The hyperfine ground state of an organic radical with 13 nuclei

A spin 1/2, S₁, has H = Σ A S₁·I (model values, MHz) with 1 × ¹³C (I = 1/2, A = 40), 2 × ¹⁹F (I = 1/2, A = 20), 4 × ²H (I = 1, A = 15) and 6 × ²H (I = 1, A = −8). Bound the lowest energy E₀.

Bounds are rounded outwards (lower ones down, upper ones up), term by term in the sums for δ. Errors come from the printed bounds.

E₀ is at least the sum of the minima of H's parts, and for spins a ≤ b a dot product lies between −a(b+1) and ab. Nucleus by nucleus, E₀ ≥ −40×(1/2)×(1/2 + 1) − 2×20×(1/2)×(1/2 + 1) − 4×15×(1/2)×(1 + 1) − 6×8×(1/2)×1 = −144.

Call the groups' total spins S₂ to S₅. A star of bonds has no sign problem, so by Perron–Frobenius the ground state has each at its largest size, K = 1/2 for S₂, 2×1/2 = 1 for S₃, 4×1 = 4 for S₄ and 6×1 = 6 for S₅. Lieb–Mattis gives its total spin, S = |1/2 + 1 + 4 − 6 − 1/2| = 1. The collinear state gives E₀ ≤ −(1/2)×(40×1/2 + 20×1 + 15×4 + 8×6) = −74, and group by group E₀ ≥ −40×(1/2)×(1/2 + 1) − 20×(1/2)×(1 + 1) − 15×(1/2)×(4 + 1) − 8×(1/2)×6 = −111.5.

Slice the couplings into nested layers, each with one coupling to a sum of spins S(…):
  20 S₁·S₂ ≥ −20×(1/2)×(1/2 + 1) = −15
  5 S₁·S(2,3) ≥ −5×(1/2)×(3/2 + 1) = −6.25
  15 S₁·S(2,3,4) ≥ −15×(1/2)×(11/2 + 1) = −48.75
  −8 S₁·S₅ ≥ −8×(1/2)×6 = −24
So E₀ ≥ −94.

The negative couplings give at least −24, and the positive ones can be treated better. For spin 1/2 and A > 0 the ground state has every group up and the central spin down, mixed with single flip-flops. Its energy is −ΣAK/2 − δ, where the secular equation reads δ = Σ A²K/(2ΣAK + 2δ − A). Here 2ΣAK = 200 and A²K = 40²×1/2 = 800, 20²×1 = 400, 15²×4 = 900. The right side falls with δ, so upper and lower bounds alternate, starting from half the largest A:
  δ ≤ 20 gives δ ≥ 800/200 + 400/220 + 900/225 ≥ 4 + 1.818 + 4 = 9.818
  δ ≥ 9.818 gives δ ≤ 800/179.636 + 400/199.636 + 900/204.636 ≤ 4.46 + 2.01 + 4.4 = 10.87
  δ ≤ 10.87 gives δ ≥ 800/181.74 + 400/201.74 + 900/206.74 ≥ 4.401 + 1.982 + 4.353 = 10.736
  δ ≥ 10.736 gives δ ≤ 800/181.472 + 400/201.472 + 900/206.472 ≤ 4.409 + 1.986 + 4.359 = 10.754
So E₀ ≥ −24 − (200/4 + 10.754) = −84.754.

From above, couple spins of sizes a and b to c (a ⊗ b → c), step by step. In a coupled state Sᵢ acts as gᵢS(X) (projection theorem), with g = 1 at first. Joining X to Y adds the energy G times the product S(X)·S(Y), where G = Σ A gᵢgⱼ over the bonds between them:
  Align S(2,3,4) to 11/2: g = 1/11 for spin 1/2, 2/11 for spin 1 and 8/11 for spin 4.
  S₁ with S(2,3,4), 1/2 ⊗ 11/2 → 5: product (30 − 0.75 − 35.75)/2 = −3.25, G = 40×(1/11) + 20×(2/11) + 15×(8/11) = 200/11, energy −650/11; g scales by (0.75 − 3.25)/30 = −1/12 and 13/12.
  S(1,2,3,4) with S₅, 5 ⊗ 6 → 1: product (2 − 30 − 42)/2 = −35, G = −8×(−1/12) = 2/3, energy −70/3.
So E₀ ≤ −650/11 − 70/3 = −2720/33, with S = 1.

Diagonalizing 107 states certifies −83.708 ≤ E₀ ≤ −83.707 MHz. Measured from the upper end, and relative to the 9.707 that it gains below the collinear state, the errors are 621% for nuclei, 286% for groups, 106% for layers, 11% for δ and 13% for the coupled state. At total Sᶻ = 1, ⟨Sᶻ⟩ ≈ 0.231 for S₁, −0.240 for S₂, −0.496 for S₃, −1.991 for S₄ and 3.496 for S₅.